Quantum Max Cut on a graph with 7 vertices and 10 edges

On 7 qubits, hᵢⱼ = (1 − SWAPᵢⱼ)/2 projects on a singlet. Bound the top eigenvalue λ of Σ hᵢⱼ over the 10 edges 1–2, 2–3, 3–4, 3–5, 3–7, 4–5, 4–7, 5–6, 5–7, 6–7.

Bounds are rounded outwards (lower ones down, upper ones up). Percentages come from the printed bounds, and the share of λ that the matching achieves is rounded down.

Any state's score bounds λ from below. A maximum cut, {1,3,4,6} | {2,5,7}, misses 3–4, 5–7, and scores 8/2 as a product state. Singlets on the matching 2–3, 4–7, 5–6 leave 1/4 on the other edges, and score 3 + 7/4 = 4.75.

From above, a star of d edges has Σh ≤ (d+1)/2, so the positive parts of 2⟨h⟩ − 1 form a fractional matching. Its dual, yᵢ + yⱼ ≥ 1 with y = 1 on {2} and 1/2 on {3…7} (0 elsewhere), gives λ ≤ (10 + 3.5)/2 = 6.75.

Squares of Hermitian operators are nonnegative, and expand by h² = h and {hᵢⱼ, hᵢₖ} = (hᵢⱼ + hᵢₖ − hⱼₖ)/2. Images are under (5 7).
  (3 − 2(h₁₂ + h₂₃))² = 9 − 6(h₁₂ + h₂₃) − 2h₁₃, weight 3
  (2 − (h₃₅ + h₄₅ + h₅₆ + h₅₇))² = 4 − 1.5(h₃₅ + h₄₅ + h₅₆ + h₅₇) − 0.5(h₃₄ + h₃₆ + h₃₇ + h₄₆ + h₄₇ + h₆₇), weight 6, 2 images
  (3 − 2(h₃₄ + h₃₅ + h₄₅))² = 9 − 6(h₃₄ + h₃₅ + h₄₅), weight 1, 2 images
  (3 − 2(h₅₆ + h₅₇ + h₆₇))² = 9 − 6(h₅₆ + h₅₇ + h₆₇), weight 1
The weighted sum is ≥ 0, with constant 3×9 + 2×6×4 + 2×9 + 9 = 102. Dropping non-edges, each coefficient of −h should reach 18:
  1–2: 3×6 = 18
  2–3: 3×6 = 18
  3–4: 2×6×0.5 + 2×6 = 18
  3–5, 3–7: 6×1.5 + 6×0.5 + 6 = 18
  4–5, 4–7: 6×1.5 + 6×0.5 + 6 = 18
  5–6, 6–7: 6×1.5 + 6×0.5 + 6 = 18
  5–7: 2×6×1.5 + 6 = 24
So λ ≤ 102/18 < 5.6667.

Diagonalization certifies 5.42030 ≤ λ ≤ 5.42031. Measured from the lower end, the stars are 25% off and these squares 4.5%. At level k of a hierarchy, a semidefinite program finds the best sum of squares of degree-k polynomials in Paulis or swaps:
  Pauli level 1 (16 moments): λ ≤ 7.0001, 29% off
  swap level 1 (81 moments): λ ≤ 5.4642, 0.81% off
  Pauli level 2 (81 moments): λ ≤ 5.4299, 0.18% off
  swap level 2 (141 moments, 0.7 s): λ ≤ 5.42031, <0.001% off

Uncertified ⟨h⟩ at swap level 1 (in brackets, the top eigenstate), for one edge of each symmetry class: 0.81 (0.84) on 1–2, 0.66 (0.62) on 2–3, 0.14 (0.05) on 3–4, 0.55 (0.56) on 3–5, 0.66 (0.71) on 4–5, 0.72 (0.69) on 5–6, 0.003 (0.00) on 5–7. The relaxation puts 7.571 on the 21 pairs within {1…7}, where a total spin ≥ 1/2 allows (7 − 1)(7 + 3)/8 = 7.5. That constraint alone gives 5.4600, closing 10% of the gap.

Total spin 7/2 scores 0. For each lower total spin S, the top eigenvalue, and its bound from swap level 1 with ⟨hS²⟩ = S(S+1)⟨h⟩ imposed:
  S = 5/2, irrep [6,1], dimension 7 − 1 = 6: x/2 ≈ 2.707, where x² − 8x + 14 = 0; bound 2.708
  S = 3/2, irrep [5,2], dimension 21 − 7 = 14: 4.375; bound 4.469
  S = 1/2, irrep [4,3], dimension 35 − 21 = 14: 5.420; bound 5.447
Only S = 1/2 has a bound reaching λ.

By the printed squares alone, the matching achieves 4.75/5.6667 ≥ 83.8% of λ.